Partition function of an Ising antiferromagnet on a 3×5 torus

Spins σ = ±1 on sites a to o have H = −ΣJσσ′ over 30 bonds.
J = −1: ae, af, ak, bg, bl, cd, cm, di, dn, ej, eo, fg, fk, gh, hi, hm, ij, in, jo, kl, ko, mn, no
J = −2: ab, bc, ch, de, fj, gl, lm
Bound ln Z at kT = 2.

Bounds are rounded outwards (lower ones down, upper ones up), and the gaps between them come from the printed numbers.

As a trial state, keep only the tree ab, bc, ch, de, dn, fg, fj, fk, gh, gl, ij, ko, lm, no. Correlations multiply along it, with t₁ = tanh(1/2) = 0.4621 and t₂ = tanh(1) = 0.7616, so the other bonds' J⟨σσ⟩ are: ae via bchgfkond, −t₁⁶t₂⁴; af via bchg, t₁²t₂³; ak via bchgf, −t₁³t₂³; bg via ch, t₁t₂²; bl via chg, −t₁t₂³; cd via hgfkon, t₁⁶t₂; cm via hgl, −t₁t₂³; di via nokfj, −t₁⁵t₂; ej via dnokf, −t₁⁴t₂²; eo via dn, t₁²t₂; hi via gfj, −t₁³t₂; hm via gl, t₁t₂²; in via jfko, t₁⁴t₂; jo via fk, t₁²t₂; kl via fg, t₁²t₂; mn via lgfko, −t₁⁴t₂². Gibbs–Bogoliubov adds (3t₁²t₂ + 2t₁t₂² − t₁³t₂ − 2t₁t₂³ + t₁⁴t₂ + t₁²t₂³ − t₁⁵t₂ − 2t₁⁴t₂² − t₁³t₂³ + t₁⁶t₂ − t₁⁶t₂⁴)/T to 15 ln 2 + 7 ln cosh(1) + 7 ln cosh(1/2), so ln Z ≥ 14.555. Retuning the tree's correlations gives 14.629, with fk moving most, to −0.67.

If a random tree contains each bond with probability ρ, then H is the mean of tree models with couplings J/ρ, and convexity bounds ln Z from above. With the three trees
ab, ae, af, ak, bl, ch, de, fj, gh, gl, hi, ko, lm, no
ab, bc, bg, de, di, fg, fj, gl, hm, in, jo, kl, lm, mn
ab, bc, cd, ch, cm, de, dn, ej, eo, fj, fk, gl, ij, lm
equally likely, ln Z ≤ 15 ln 2 + 5 ln cosh(1) + 9 ln cosh(3/2) ≤ 20.266. Weighting all spanning trees by Π|J| makes ρ = |J| times the effective resistance: it runs from about 0.35 on bl to about 0.66 on fj. The unrounded values give 20.233.

Any n sites can hold Σρ ≤ n − 1, and within that limit the best ρ evens out |J|/ρ. The densest part is the whole graph, with Σ|J| = 37 for 14 tree bonds. So ln Z ≤ 15 ln 2 + 14 ln cosh(37/28) ≤ 20.156, whatever the signs.

Splitting Z by the relative signs of some spins merges them into one, which feels the sum of their fields. Each line bounds one branch's ln Z with its own best ρ, after any constant ΣJσσ′/T among the merged spins.
c = h: field −2b − d − g − i − 2m; −1 + 14 ln 2 + 4 ln cosh(11/8) + 9 ln cosh(4/3) ≤ 18.0456
c = −h: field −2b − d + g + i; 1 + 14 ln 2 + 13 ln cosh(33/26) ≤ 19.1815
c = h = n: field −2b − 2d − g − 2i − 3m − o; −1 + 13 ln 2 + 4 ln cosh(3/2) + 8 ln cosh(23/16) ≤ 17.827
c = h = −n: field −2b − g − m + o; −1 + 13 ln 2 + 10 ln cosh(5/4) + 2 ln cosh(1) ≤ 15.236
c = −h = n: field −2b − 2d + g − m − o; 1 + 13 ln 2 + 11 ln cosh(29/22) + ln cosh(1) ≤ 18.081
c = −h = −n: field −2b + g + 2i + m + o; 1 + 13 ln 2 + 12 ln cosh(31/24) ≤ 18.067
c = h = n = l: field −3b − 2d − 3g − 2i − k − 5m − o; −1 + 12 ln 2 + ln cosh(5/2) + 2 ln cosh(7/4) + 8 ln cosh(23/16) ≤ 17.699
c = h = n = −l: field −b − 2d + g − 2i + k − m − o; −1 + 12 ln 2 + 10 ln cosh(13/10) + ln cosh(1/2) ≤ 14.223
c = h = −n = l: field −3b − 3g − k − 3m + o; −1 + 12 ln 2 + 2 ln cosh(7/4) + ln cosh(3/2) + 6 ln cosh(5/4) + 2 ln cosh(1) ≤ 15.029
c = h = −n = −l: field −b + g + k + m + o; −1 + 12 ln 2 + 8 ln cosh(9/8) + 2 ln cosh(1) + ln cosh(1/2) ≤ 12.562
c = −h = n = l: field −3b − 2d − g − k − 3m − o; 1 + 12 ln 2 + 2 ln cosh(3/2) + 8 ln cosh(21/16) + ln cosh(1) ≤ 16.977
c = −h = n = −l: field −b − 2d + 3g + k + m − o; 1 + 12 ln 2 + ln cosh(3/2) + 8 ln cosh(21/16) + ln cosh(1) + ln cosh(1/2) ≤ 16.242
c = −h = −n = l: field −3b − g + 2i − k − m + o; 1 + 12 ln 2 + ln cosh(3/2) + 9 ln cosh(23/18) + ln cosh(1/2) ≤ 16.229
c = −h = −n = −l: field −b + 3g + 2i + k + 3m + o; 1 + 12 ln 2 + 2 ln cosh(3/2) + 9 ln cosh(23/18) ≤ 16.964
The table sums Z over these branches and those of further splits, giving each its own retuned tree for the lower bound. The spins are picked greedily for the upper bound, in an untimed search. Gaps are relative to ln Z − 15 ln 2, which by enumeration is 5.182.
spins merged | ln Z ≥ | ln Z ≤ | gap | time
ch | 14.669 | 19.460 | 92% | 0.2 s
chn | 14.707 | 19.118 | 85% | 0.3 s
chnl | 15.034 | 18.629 | 69% | 0.5 s
chnlb | 15.156 | 18.150 | 58% | 0.8 s
chnlbk | 15.292 | 17.503 | 43% | 1 s
chnlbka | 15.367 | 17.021 | 32% | 2 s
chnlbkad | 15.466 | 16.487 | 20% | 4 s

Of five rings of 3 bonds, all are frustrated; of 15 rings of 4 bonds, none is frustrated. Enumeration gives the levels −21 (×32), −19 (×136), −17 (×236), −15 (×372), … and ln Z = 15.579. Bethe's choice ρ = 1 gives 16.196. At other temperatures, without branching, ln Z is bounded as follows.
T | tree ≥ | exact | reweighted ≤
8 | 10.67 | 10.78 | 11.15
4 | 11.49 | 11.89 | 13.26
1 | 23.70 | 25.02 | 37.77
1/2 | 44.13 | 45.54 | 74.70